The low levels of LiHe₂H₆¹²⁺ as a centred hexagonal bipyramid

Nucleus 1 (charge 3) is at (0,0,0); nuclei 2–7 (charge 1) are at height z = 0, 1.2 from the z axis, at azimuths 0°, 60°, …, 300°; nucleus 8 (charge 2) is at (0,0,0.96); nucleus 9 (charge 2) is at (0,0,−0.96). They are held fixed. An electron in ℝ³, at distances r₁, …, r₉ from them, has H = −½Δ − 3/r₁ − 1/r₂ − … − 1/r₇ − 2/r₈ − 2/r₉ in atomic units. Which levels lie below −6.125, and in what order?

Bounds are rounded outwards (lower ones down, upper ones up). Gaps come from the printed bounds.

The point group D₆h makes the sites within {2–7} and {8,9} equivalent. Its 12 symmetry sectors are named here by a function that belongs to each, about the centroid, (s) being the invariant one and φ the azimuth; (x,y), (xy), (xz) and (xyz) are 2-fold. The second level of (s) is called 2(s). One s orbital on each of the 9 sites spans 3×(s), (x,y), (z), (xy) and (cos 3φ), and the 27 p orbitals span 2×(s), 4×(x,y), 3×(z), 2×(xy), 2×(xz), (xyz), (cos 3φ), (sin 3φ), (z cos 3φ) and (sin 6φ).

The table gives the distances Rᵢⱼ and, from their unrounded values, the potential of the other charges Zⱼ and ⟨H⟩ (rounded up) in each nucleus's own 1s orbital.
site | to 1 | to 2–7 | to 8,9 | Σ Zⱼ/Rᵢⱼ | 1s energy
1 | – | 1.2 (×6) | 0.96 (×2) | 9.17 | −13.5
2 | 1.2 | 1.2 (×2), 2.08 (×2), 2.4 | 1.54 (×2) | 8.15 | −7.45
8 | 0.96 | 1.54 (×6) | 1.92 | 8.07 | −9.83

By Birman–Schwinger, the levels below −(3.5)²/2 are as many as the eigenvalues above 3.5 of Σ ZᵢPᵢₙ/n, where Zᵢ is site i's charge and Pᵢₙ projects on its shell n of Sturmians (hydrogen orbitals with exponent 3.5) in the inner product of −½Δ + 6.125. Past shell N, replacing 1/n by 0 can only lower that count, and by 1/(N+1) only raise it. The larger count is finite once 13/(N+1) < 3.5, from N = 3 on. Interval arithmetic gives these numbers of levels in each sector, and of states in all:
N | (s) | (x,y) | (z) | (xy) | (xz) | others | states | time
2 | ≥1 | ≥0 | ≥0 | ≥0 | ≥0 | ≥0 | ≥1 | 10 ms
3 | 1–7 | 0–4 | 1–4 | 0–3 | 0–2 | 0–3 | 2–33 | 30 ms
4 | 1–4 | 1–2 | 1–3 | 0–1 | 0–1 | 0–1 | 4–16 | 40 ms
6 | 3 | 1 | 1 | 1 | 1 | 0 | 10 | 60 ms
So exactly 10 states, not counting spin, lie below −6.125.

Moving the exponent from 3.5 until a count changes encloses each level E.
level | N=4 (70 ms) | N=8 (0.2 s) | N=15 (2.2 s) | functions | last gap/(−E)
1(s) | [−14.4, −12.0] | [−13.75, −13.53] | [−13.678, −13.640] | 636 | 0.3%
2(s) | [−9.95, −6.08] | [−8.76, −8.46] | [−8.663, −8.613] | 636 | 0.6%
3(s) | [−8.55, −5.32] | [−7.82, −7.69] | [−7.775, −7.754] | 636 | 0.3%
1(x,y) | [−9.20, −7.56] | [−9.019, −8.996] | [−9.0128, −9.0102] | 1003 | 0.03%
1(z) | [−10.6, −8.0] | [−10.02, −9.90] | [−9.984, −9.964] | 557 | 0.2%
1(xy) | [−7.25, −4.85] | [−6.839, −6.793] | [−6.8282, −6.8233] | 992 | 0.07%
1(xz) | [−6.80, −4.46] | [−6.471, −6.447] | [−6.4675, −6.4663] | 864 | 0.02%
Of 18 pairs of levels in different sectors, these columns order 8, 18 and 18. N = 15 proves 1(s) < 1(z) < 1(x,y) < 2(s) < 3(s) < 1(xy) < 1(xz).

The first excitation, to 1(z), costs between 3.65 and 3.72.

With all lengths times 2, N = 15 gives 1(s) in [−9.16, −8.98], 1(z) in [−6.296, −6.241], 1(x,y) in [−5.5165, −5.5121], 2(s) in [−6.146, −6.053], 3(s) in [−5.194, −5.135], 1(xy) in [−4.5247, −4.5175] and 1(xz) in [−4.3995, −4.3975]. So on the way 1(x,y) crosses 2(s).